Free energy of a sixteen-vertex model on the square lattice

Each edge of the infinite square lattice is empty (0) or carries a bond (1). A vertex has Boltzmann weight 3 with no bond; 2 with one bond, two bonds in line or three bonds; and is otherwise forbidden. Bound κ = lim Z^(1/N), where Z sums these weights on a rectangle of N vertices, with the outgoing edges free. The free energy per vertex is −kT ln κ.

Bounds are rounded outwards (lower ones down, upper ones up), and the gaps between them come from the printed numbers.

Let λₙ and μₙ be the growth factors of Z per row on an open strip and on a cylinder, with rows of n vertices. Building Z column by column instead uses a matrix S that is symmetric, because the weights are mirror symmetric. Rayleigh's principle for S, with half of a strip as trial vector, gives κ^(n−m) ≥ λₙ/λₘ for even m < n, and tr Sⁿ gives κⁿ ≤ μₙ for even n (Calkin–Wilf).

Each growth factor is the top eigenvalue of a transfer matrix T, in which a row stands for the n edges that lead to the next. Rows equivalent under spatial symmetry form one class. Entry (i, j) sums the weights of all rows of class j that can follow one of class i. Rows that are forbidden, or that nothing can follow, are left out.

With no vertices a row is one free edge, so λ₀ = 2.
Strip of 1, on 0, 1: T = [9 4; 4 6], so λ₁ = (15 + √73)/2 ≈ 11.772.
Strip of 2, on 00, 01, 11: T = [41 36 8; 18 36 12; 8 24 20] has the characteristic factor x³ − 97x² + 2016x − 9360, so λ₂ ≈ 70.171.
Cylinder of 2, joined both ways round, on 00, 01, 11: T = [21 20 8; 10 22 4; 8 8 12] has the characteristic factor x³ − 55x² + 682x − 2344, so μ₂ ≈ 39.085.
Strip of 3, on 000, 001, 010, 011, 101, 111: T = [187 164 82 72 36 16; 82 164 36 72 56 24; 82 72 130 112 16 24; 36 72 56 116 24 40; 36 112 16 48 88 40; 16 48 24 80 40 64] maps (14, 10, 10, 7, 7, 5) to (5914, 4164, 4184, 2964, 2936, 2104), so 4164/10 ≤ λ₃ ≤ 2964/7. Numerically, λ₃ ≈ 419.91.
Cylinder of 3, on 000, 001, 011, 111: T = [95 126 60 16; 42 106 72 8; 20 72 64 24; 16 24 72 32] maps (35, 25, 18, 13) to (7763, 5520, 3964, 2872), so 3964/18 ≤ μ₃ ≤ 7763/35. Numerically, μ₃ ≈ 220.96.
Strip of 4, on 0000, 0001, 0010, 0011, 0101, 0110, 0111, 1001, 1011, 1111: T = [853 748 748 328 328 164 144 164 144 32; 374 748 328 328 328 72 144 256 224 48; 374 328 758 328 332 260 224 72 144 48; 164 328 328 452 224 112 232 112 232 80; 164 328 332 224 440 112 232 112 224 80; 164 144 520 224 224 424 368 32 96 80; 72 144 224 232 232 184 376 48 160 128; 164 512 144 224 224 32 96 400 352 80; 72 224 144 232 224 48 160 176 368 128; 32 96 96 160 160 80 256 80 256 208] maps (20, 14, 14, 10, 10, 10, 7, 10, 7, 5) to (50020, 35200, 35420, 25112, 24992, 25264, 17944, 24800, 17728, 12752), so 24800/10 ≤ λ₄ ≤ 17944/7. Numerically, λ₄ ≈ 2515.7.
Cylinder of 4, on 0000, 0001, 0011, 0101, 0111, 1111: T = [433 760 336 168 160 32; 190 554 344 172 200 16; 84 344 360 112 224 48; 84 344 224 244 224 48; 40 200 224 112 296 64; 32 64 192 96 256 112] maps (41, 29, 21, 21, 15, 11) to (53129, 37868, 27220, 27136, 19640, 14288), so 27136/21 ≤ μ₄ ≤ 19640/15. Numerically, μ₄ ≈ 1300.8.

Each eigenvalue lies between a Rayleigh quotient and the largest ratio (Tv)ᵢ/vᵢ of a positive vector (Collatz–Wielandt), and what follows uses those enclosures unrounded, or the exact values. The table skips some odd n, takes the best m, and gives the least gap so far in ln κ over the estimated entropy, Δ ≈ 1.01 per vertex.
n | m | κ ≥ | κ ≤ | gap/Δ | time
1 | 0 | 5.8860 | – | – | <0.01 s
2 | 0 | 5.9233 | 6.2519 | 5.3% | <0.01 s
3 | 2 | 5.9840 | – | 4.3% | <0.01 s
4 | 2 | 5.9875 | 6.0057 | 0.30% | <0.01 s
5 | 4 | 5.9931 | – | 0.21% | <0.01 s
6 | 4 | 5.9935 | 5.9948 | 0.021% | <0.01 s
8 | 6 | 5.994042 | 5.994141 | 0.0016% | <0.01 s
10 | 8 | 5.9940913 | 5.9940993 | 0.00013% | 0.01 s
12 | 10 | 5.99409569 | 5.99409636 | 1.1×10⁻⁵% | 0.04 s
14 | 12 | 5.994096091 | 5.994096148 | 9.4×10⁻⁷% | 0.2 s

The trial vector may also weight the states 0, 1 along each side of the strip: (4, 3) lifts √(λ₂/λ₀) from 5.9233 to 5.9930, and (4, 3) lifts √(λ₄/λ₂) from 5.987552 to 5.993999.

Altogether 1.7907749999 ≤ ln κ ≤ 1.7907750095. With all weights raised to the powers 1 ∓ 0.0002, μ₁₄ gives κ ≤ 5.993159653 and κ ≤ 5.995032801. As ln κ is convex in that power, chords to κ ≥ 5.994096091 bound its slope, the mean log weight per vertex: 0.78119 ≤ ⟨ln w⟩ ≤ 0.78130. So the entropy has 1.00947 ≤ ln κ − ⟨ln w⟩ ≤ 1.00959.